A gap from dropping squares of the density: one C–H σ bond and one C–N σ bond of azomethane with its N3–C4 bond stretched to 1.65 Å

Azomethane (C₂H₆N₂, SMILES C/N=N/C, with its heavy atoms numbered from the left), with its N3–C4 bond stretched from 1.43 to 1.65 Å. Bond lengths in Å: C4–H8 1.09. We keep 4 electrons in 4 localized RHF/6-31G orbitals, and freeze the other 28. Filled in the mean field: 1 = σ(N3–C4), 2 = σ(C4–H8). Empty: 3 = σ*(N3–C4), 4 = σ*(C4–H8).
H = Σ h_pq E_pq + ½ Σ (pq|rs) (E_pq E_rs − δ_qr E_ps), where E_pq = a†_p↑ a_q↑ + a†_p↓ a_q↓. It is defined by these rounded integrals, in millihartree, with h_pq = h_qp and (pq|rs) = (qp|rs) = (rs|pq). Any others are small, and are set to zero.
h11 = −2106, h22 = −2105, h33 = −1459, h44 = −1225, h12 = −117, h13 = 109, h14 = −37, h23 = 62, h24 = −144, h34 = 36
(11|11) = 666, (11|22) = 375, (11|33) = 609, (11|44) = 373, (22|22) = 685, (22|33) = 416, (22|44) = 633, (33|33) = 610, (33|44) = 416, (44|44) = 633
(12|12) = 14, (13|13) = 173, (14|14) = 14, (23|23) = 23, (24|24) = 158, (34|34) = 22
(11|12) = 20, (11|13) = 65, (11|23) = −31, (11|24) = 79, (11|34) = −14, (22|12) = 12, (22|13) = −95, (22|14) = 24, (22|23) = −7, (22|24) = −3, (22|34) = −12, (33|12) = 16, (33|13) = 20, (33|14) = −1, (33|23) = −23, (33|24) = 98, (33|34) = −7, (44|12) = 6, (44|13) = −98, (44|14) = 18, (44|23) = −3, (44|24) = −17, (44|34) = −6
(12|13) = −7, (12|14) = 11, (12|23) = −17, (12|24) = 10, (12|34) = −14, (13|14) = −6, (13|23) = −2, (13|24) = −39, (13|34) = −6, (14|23) = −13, (14|24) = −6, (14|34) = −16, (23|24) = −7, (23|34) = 19, (24|34) = 6

The aim is a proved window on the lowest singlet level, with a gap that comes from an operator below H whose levels can be written down. The exact low levels and their states were computed first, by diagonalization. No proof relies on them, but they were used to pose the problem, and help to choose where to start, which bounds to try or keep and when to stop. A ket such as |2ud0⟩ is the normalized, spin-adapted configuration with those occupations n1, n2, …, where u and d are single electrons that raise and lower the running spin by ½ (Condon–Shortley phases, creators in orbital order). Numbers are shown rounded, so 0.00 need not be exactly zero, and bounds are rounded outwards. Any number whose inputs aren't all shown comes from unrounded values, and a list of the lowest or largest may stop within a tie.

Setting up
E₁ ≤ E₂ ≤ … are the levels of H on the 20 singlet configurations of 4 electrons.
Measure energies from ⟨2200|H|2200⟩ = 2h11 + 2h22 + (11|11) + (22|22) + 4(11|22) − 2(12|12) = −2·2106 − 2·2105 + 666 + 685 + 4·375 − 2·14 = −5599. The mean field of |2200⟩, F_pq = h_pq + Σ_r n_r [(pq|rr) − ½(pr|rq)], has F11 = −704, F22 = −684, F33 = 395, F44 = 615 and F12 = −85, with the rest at most 3 in size.
The lowest diagonal energies:
  |2200⟩ at 0
  ⟨2ud0|H|2ud0⟩ = F33 − F22 − (22|33) + 2(23|23) = 395 + 684 − 416 + 2·23 = 709 (σ(C4–H8) → σ*(N3–C4))
  ⟨u2d0|H|u2d0⟩ = F33 − F11 − (11|33) + 2(13|13) = 395 + 704 − 609 + 2·173 = 836 (σ(N3–C4) → σ*(N3–C4))
  |u20d⟩ at 974, |2u0d⟩ at 982, |ud20⟩ at 1323

A trial state for E₁
Let ψ be the normalized lowest state in a trial space of selected configurations, with the mean μ (an upper bound), the residual r = (H − μ)ψ and the variance σ² = |r|². Select |2200⟩. Then μ = 0.0 and σ² = 60600. Adding a configuration f, with residual r and Δ = H_ff − μ, should lower μ by the second-order gain √(Δ²/4 + r²) − Δ/2 ≈ r²/Δ. Each addition cancels its share of σ², but brings new residuals.
Candidates to add:
  |2002⟩ (σ(C4–H8)² → σ*(C4–H8)²): r = 158, Δ = 1700, gain 15, share 41%
  |uudd⟩: r = 45, Δ = 1674, gain 1.2, share 3%
  |udud⟩: r = 52, Δ = 1378, gain 2.0, share 4%
  |0220⟩ (σ(N3–C4)² → σ*(N3–C4)²): r = 173, Δ = 1384, gain 21, share 49%
Add |2002⟩ and |0220⟩, the best two of these for μ. Then μ = −35.47 and σ² = 5910. If the first level is E and the second is at least β > μ, then ⟨(H − E)(H − β)⟩ ≥ 0 gives Temple's bound E ≥ μ − σ²/(β − μ), whose last term is the loss.

Dropping every square
For any occupations ν, put ρ_pp = n_p − ν_p and, for p < q, ρ_pq = E_pq + E_qp. With a and b running over these pairs, H = c + Σ u_a ρ_a + W, where W = ½ Σ (a|b) ρ_a ρ_b and u_pq = h_pq + Σ_r [ν_r (pq|rr) − ½(pr|rq)]. Any part of W with a positive definite matrix is a sum of squares and can be dropped, as in Onsager's argument.
Take ν from |2200⟩, so that u_pq = F_pq + ½ Σ_r (ν_r − 1)(pr|rq):
  u11 = −704 + ½(666 + 14 − 173 − 14) = −457.5
  u22 = −684 + ½(14 + 685 − 23 − 158) = −425
  u33 = 395 + ½(173 + 23 − 610 − 22) = 177
  u44 = 615 + ½(14 + 158 − 22 − 633) = 373.5
  u13 = 1 + ½(65 − 17 − 20 + 16) = 23
  u12 = −65, u23 = 1.5, u24 = 3, u34 = −3
There W has the mean ½ Σ (pq|pq)⟨ρ_pq²⟩ = 173 + 14 + 23 + 158 = 368, so c = −368. The matrix (a|b) is positive definite, by an exact check, so W ≥ 0. That leaves the one-electron operator 1397 + Σ u_pq E_pq. Rotating the orbitals to diagonalize u turns its diagonal into −508.8, −374.6, 177.8 and 373.6. The lowest fillings in this sector:
  2200, one singlet: 1397 − 2·508.8 − 2·374.56 = −369.7
  2110, one singlet: −369.7 + 374.6 + 177.8 = 182.7
  1210, one singlet: −369.7 + 508.8 + 177.8 = 316.9
So E₁ ≥ −370 and E₂ ≥ 182. With β = 182, E₁ ≥ −35.47 − 5910/217.5 = −62.7.

Keeping squares within bonds
To keep more, split the orbitals into pieces, and keep back from W some squares within single pieces. Borrow ½ε ρ_pq² for each pair across pieces, with ε the least whole number that makes the rest positive definite given Σ ρ_pp = 0. For such a pair u ρ_pq − ½ε ρ_pq² ≥ −(|u| + ε) m, where m can be n_p + n_q, 2 or 4 − n_p − n_q, and we take these for ν_p + ν_q below, at and above 2. What remains is a sum of independent pieces, whose levels add.
The pieces are (1,3) and (2,4). With nothing kept, ε = 0 and level 2 is β = 162, with three electrons in (1,3) and one electron in (2,4). Each round scans a grid of multiples for each square, and a grid of changes to all of them at once. Each row is the best of one scan.
Changing these multiples of squares, with any others as they were (a negative one is borrowed):
  30(ρ13 − 0.1(ρ33 − ρ11))²: ε = 0, β = 193
  35ρ24²: ε = 0, β = 197
  50(ρ11 + ρ33)²: ε = 1, β = 189
  10(ρ13 − 0.1(ρ33 − ρ11))², 10ρ24² and 50(ρ11 + ρ33)²: ε = 1, β = 226
Keep 10(ρ13 − 0.1(ρ33 − ρ11))², 10ρ24² and 50(ρ11 + ρ33)². Level 2 then has three electrons in (1,3) and one electron in (2,4).
Changing these multiples of squares:
  15(ρ13 − 0.1(ρ33 − ρ11))²: ε = 1, β = 232
  15ρ24²: ε = 1, β = 231
  25(ρ11 + ρ33)²: ε = 0, β = 207
  20(ρ13 − 0.1(ρ33 − ρ11))², 20ρ24² and 25(ρ11 + ρ33)²: ε = 1, β = 222
Keep 15(ρ13 − 0.1(ρ33 − ρ11))². Level 2 then has three electrons in (1,3) and one electron in (2,4). Another round finds nothing worth keeping.
Keeping 15(ρ13 − 0.1(ρ33 − ρ11))² + 10ρ24² + 50(ρ11 + ρ33)², an exact check allows ε = 1. The pairs across pieces take c to −375 and the u_pp to −391.5, −359, 173 and 369.5. Each piece's levels, for 0, 1, 2, … electrons:
  (1,3): 984; 456, 1023; singlets 28, 626, 1163 and triplet 565; 238, 804; 547
  (2,4): 718; 369, 1098; singlets 20, 768, 1477 and triplet 728.5; 379, 1108; 739
The lowest sums that can be a singlet:
  nothing excited: −375 + 27.9 + 19.7 = −327.4
  three electrons in (1,3) and one electron in (2,4): −375 + 237.6 + 369 = 231.6
  the second singlet of (1,3): −375 + 625.6 + 19.7 = 270.3
So E₁ ≥ −328 and E₂ ≥ 231. With β = 231, E₁ ≥ −35.47 − 5910/266.5 = −57.7.
Keeping the Coulomb terms was also tried, but no try beats the β = 137 of a diagonal bound without them (computed), so it isn't used. Treating the lowest few configurations exactly was also tried, and gives β = 595 in the best try (computed), but the simpler bounds above are kept.

Improving the trial state for E₁
Candidates to add:
  |2020⟩: r = 0.989·23 − 0.090·22 − 0.12·14 = 19, Δ = 1870, gain 0.19, share 6%
  |ud20⟩: r = 0.1205·100.4 + 0.989·2.8 = 14.9, Δ = 1358, gain 0.16, share 4%
  |uudd⟩ (σ(N3–C4) σ(C4–H8) → σ*(N3–C4) σ*(C4–H8)): r = 0.989·45 − 0.12·67.5 − 0.090·68 = 30.3, Δ = 1709, gain 0.54, share 16%
  |udud⟩: r = 0.989·52 − 0.12·11 − 0.090·11 = 49, Δ = 1413, gain 1.7, share 41%
  |ud02⟩: r = 0.090·111.7 + 0.989·8.485 = 18.44, Δ = 1835, gain 0.185, share 6%
  |0022⟩ (σ(N3–C4)² σ(C4–H8)² → σ*(N3–C4)² σ*(C4–H8)²): r = −0.1205·158 − 0.090·173 = −34.6, Δ = 3129, gain 0.38, share 20%
Add all but |ud20⟩ and |ud02⟩, the best four of these for the window. Then μ = −38.10 and σ² = 958. So E₁ ≥ −38.097 − 958/269 = −41.66. From here, aim for a window of at most 1 on E₁.
The largest |r| are 18 on |ud02⟩, 15 on |ud20⟩ and 11 on |0202⟩. Totals above each cut:
  above 10: three configurations, gain 0.39, share 71%
  above 5: seven configurations, gain 0.58, share 95%
  above 3: nine configurations, gain 0.60, share 98%
This step's goal is to bring the window on E₁ below 0.92. Of the cuts on |r| that were tried (10 and 5), take the highest that meets the goal. Add all above 5, which takes the trial space from seven to 14 configurations. Then μ = −38.684 and σ² = 65.6. So E₁ ≥ −38.684 − 65.6/269.7 = −38.928.

Result
So E₁ lies in [−38.928, −38.684], a window of 0.244. Diagonalization gives E₁ = −38.7201 and E₂ = 635 (computed).
Temple's loss with each β, for the states with σ² = 5910 and 65.6:
  no squares kept, β = 182: 27 and 0.30
  squares within bonds, β = 231: 22 and 0.24
  the exact E₂, β = 635: 8.8 and 0.097

A second case: 4 electrons in a triplet, with the same Hamiltonian

The aim is a proved window on the lowest triplet level, with a gap that comes from an operator below H whose levels can be written down. Again the exact levels and states were used to pose the problem, and help to choose where to start, which bounds to try or keep and when to stop.

Setting up
E₁ ≤ E₂ ≤ … are the levels of H on the 15 triplet configurations of 4 electrons.
Measure energies from ⟨u2u0|H|u2u0⟩ = h11 + 2h22 + h33 + (22|22) + 2(11|22) + (11|33) + 2(22|33) − (12|12) − (13|13) − (23|23) = −2106 − 2·2105 − 1459 + 685 + 2·375 + 609 + 2·416 − 14 − 173 − 23 = −5109. The mean field of |u2u0⟩ has F11 = −514.5, F22 = −647.5, F33 = 177.5, F44 = 654, F12 = −78, F13 = −21.5, F23 = 16 and F24 = 15, with the rest at most 4.5 in size.
The lowest diagonal energies:
  |u2u0⟩ at 0
  ⟨2uu0|H|2uu0⟩ = F11 − F22 + ½(11|11) − (11|22) + ½(12|12) + ½(13|13) − ½(23|23) = −514.5 + 647.5 + ½·666 − 375 + ½·14 + ½·173 − ½·23 = 173 (σ(C4–H8) → σ(N3–C4))
  |2u0u⟩ at 176
  ⟨u20u|H|u20u⟩ = F44 − F33 + ½(33|33) − (33|44) + ½(13|13) − ½(14|14) + ½(34|34) = 654 − 177.5 + ½·610 − 416 + ½·173 − ½·14 + ½·22 = 456 (σ*(N3–C4) → σ*(C4–H8))
  |uu20⟩ at 805

A trial state for E₁
Select |u2u0⟩. Then μ = 0.0 and σ² = 31900.
Candidates to add:
  |2uu0⟩: r = 69, Δ = 173, gain 24, share 15%
  |uuud⟩: r = −34.6, Δ = 891, gain 1.3, share 4%
  |u0u2⟩ (σ(C4–H8)² → σ*(C4–H8)²): r = 158, Δ = 1705, gain 15, share 78%
Add |2uu0⟩ and |u0u2⟩, the best two of these for μ. Then μ = −36.68 and σ² = 4240.

Dropping every square
Take ν from |u2u0⟩, so that u_pq = F_pq + ½ Σ_r (ν_r − 1)(pr|rq):
  u11 = −514.5 + ½(14 − 14) = −514.5
  u22 = −647.5 + ½(685 − 158) = −384
  u33 = 177.5 + ½(23 − 22) = 178
  u44 = 654 + ½(158 − 633) = 416.5
  u12 = −69, u13 = −22, u14 = −1, u23 = 9.5, u24 = 22, u34 = 4
There W has the mean ½ Σ (pq|pq)⟨ρ_pq²⟩ = ½·14 + ½·14 + ½·23 + 158 + ½·22 = 194.5, so c = −194.5. The matrix (a|b) is positive definite, by an exact check, so W ≥ 0. That leaves the one-electron operator 910 + Σ u_pq E_pq. Rotating the orbitals to diagonalize u turns its diagonal into −544.7, −355.4, 178.9 and 417.2. The lowest fillings in this sector:
  2110, one triplet: 910 − 2·544.655 − 355.4 + 178.86 = −355.85
  1210, one triplet: −355.85 + 544.66 − 355.4 = −166.6
  2101, one triplet: −355.8 − 178.9 + 417.2 = −117.5
So E₁ ≥ −356 and E₂ ≥ −167. With β = −167, which isn't above μ, there's no bound yet.

Keeping the Coulomb terms
For a diagonal bound, keep back C = ½κ Σ (pp|qq) ρ_pp ρ_qq − ½η Σ ρ_pp² from W, and borrow ½ε ρ_pq² for each p < q, with ε large enough that the rest is positive definite given Σ ρ_pp = 0. Since ρ_pq is at most m = 2 − |n_p + n_q − 2| in size, H is at least the diagonal B = c + Σ u_pp ρ_pp + C − Σ |u_pq| m − ½ε Σ m². Scan 21 pairs of κ and η. With β for level 2 of B, these rows have the best pair and some others:
  κ = 0 and η = 0: ε = 0, β = −366
  κ = 0.5 and η = 5: ε = 12.5, β = −393
  κ = 0.5 and η = 10: ε = 9, β = −377
  κ = 0.5 and η = 20: ε = 5, β = −363
  κ = 0.5 and η = 40: ε = 2, β = −365
  κ = 0.5 and η = 80: ε = 0.5, β = −394.5
  κ = 0.8 and η = 20: ε = 138, β = −1304
  κ = 1 and η = 20: ε = 1393, β = −16359
With κ = 0.5 and η = 20, an exact check allows ε = 5, and B is lowest in this sector for these occupations:
  1210, one triplet: −194.5 + 0 + 0 − 171.5 − 30 = −396
  2110, one triplet: −194.5 − 130.5 + 130.25 − 138 − 30 = −362.75
  2101, one triplet: −194.5 + 108 − 13.5 − 171.5 − 30 = −301.5
So E₁ ≥ −396 and E₂ ≥ −363. With β = −363, which isn't above μ, there's no bound yet.

Giving the squares back to the lowest configurations
On |u2u0⟩, |2uu0⟩, |2u0u⟩ and |u20u⟩, B is −396, −363, −301.5 and −41, whereas H_ff is 0, 173, 176 and 456. On the rest, B ≥ 232. Of four such sets of lowest configurations that were tried, this one best combines a wide gap with a small matrix.
Let i and j run over a model space, and on the span of the other configurations let H be at least a diagonal matrix with entries b_f > e. Completing the square in their amplitudes folds them into the effective Hamiltonian M_ij = H_ij − Σ_f H_if H_fj/(b_f − e) (Löwdin's partitioning). As H − e has no more negative eigenvalues than M − e, and M falls as e rises, level k is at least the lesser of e and M's k-th eigenvalue.
Fold into |u2u0⟩, |2uu0⟩, |2u0u⟩ and |u20u⟩, with b_f = B_f and e = 95. This e is a round value near the best one, which was found numerically. The largest terms:
  |20uu⟩: couplings 10, −82, −2, 17; H_ff = 1050, b_f − e = 278
  |uu20⟩: couplings −1, 99, −6, −19; H_ff = 805, b_f − e = 138
  |uu02⟩: couplings −6, −16, 5, 85; H_ff = 1282, b_f − e = 575
  |u0u2⟩: couplings 158, 6, −13, 7; H_ff = 1705, b_f − e = 1082
  |02uu⟩: couplings −6, 11, 7, −146; H_ff = 1211, b_f − e = 529
  |0u2u⟩: couplings −13, 6, 173, 2; H_ff = 1565, b_f − e = 990.5
Then:
  M11 = 0 − 158²/1082 − 35²/189 − 11²/189 − … = −31
  M22 = 173 − 99²/138 − 82²/278 − 20²/189 − … = 72
  M33 = 176 − 173²/990.5 − 22²/189 − 18²/189 − … = 139
  M44 = 456 − 146²/529 − 85²/575 − 23²/189 − … = 392
  M24 = 14 + 99·19/138 + 82·17/278 + 11·146/529 + … = 36
M's lower triangle:
  |u2u0⟩: −31
  |2uu0⟩: 68, 72
  |2u0u⟩: 13, 8, 139
  |u20u⟩: 5, 36, 74, 392
Its eigenvalues are −66, 101, 120 and 417. So E₂ ≥ 95. With β = 95, E₁ ≥ −36.684 − 4243/131.7 = −69.0.
Keeping squares within bonds was also tried, and gives β = −257 (computed), so it isn't used.

Improving the trial state for E₁
Candidates to add:
  |2u0u⟩: r = 0.95·14 − 0.31·9 + 0.085·13 = 11.6, Δ = 213, gain 0.63, share 3%
  |20uu⟩ (σ(C4–H8)² → σ(N3–C4) σ*(C4–H8)): r = 0.309·82 + 0.95·10 + 0.085·20 = 36.5, Δ = 1087, gain 1.2, share 31%
  |uu20⟩ (σ(C4–H8) → σ*(N3–C4)): r = −0.31·99 − 0.95 + 0.085·6 = −31, Δ = 842, gain 1.1, share 23%
  |uuud⟩ (σ(C4–H8) → σ*(C4–H8)): r = −0.947·34.6 + 0.31·16 − 0.085·16 = −29.2, Δ = 927, gain 0.92, share 20%
  |u02u⟩ (σ(C4–H8)² → σ*(N3–C4) σ*(C4–H8)): r = 0.309·39 + 0.95·7 + 0.085·9 = 19.5, Δ = 1721, gain 0.22, share 9%
  |0u2u⟩: r = −0.95·13 − 0.31·6 − 0.085·14 = −15.4, Δ = 1602, gain 0.15, share 6%
Add all but |2u0u⟩ and |0u2u⟩, the best four of these for the window. Then μ = −40.7 and σ² = 612. So E₁ ≥ −40.67 − 612/136 = −45.2. Choosing by gain gives μ = −40.7, σ² = 1600, E₁ ≥ −52.5.

Result
The states that were shown but not kept give E₁ ≤ −40.7. So E₁ lies in [−45.2, −40.7], a window of 4.5. Diagonalization gives E₁ = −41.78 and E₂ = 132 (computed).
Temple's loss with each β, for the states with σ² = 4240 and 612:
  no squares kept, β = −167: no bound
  Coulomb terms, β = −363: no bound
  folding, β = 95: 32 and 4.5
  the exact E₂, β = 131.6: 25 and 3.6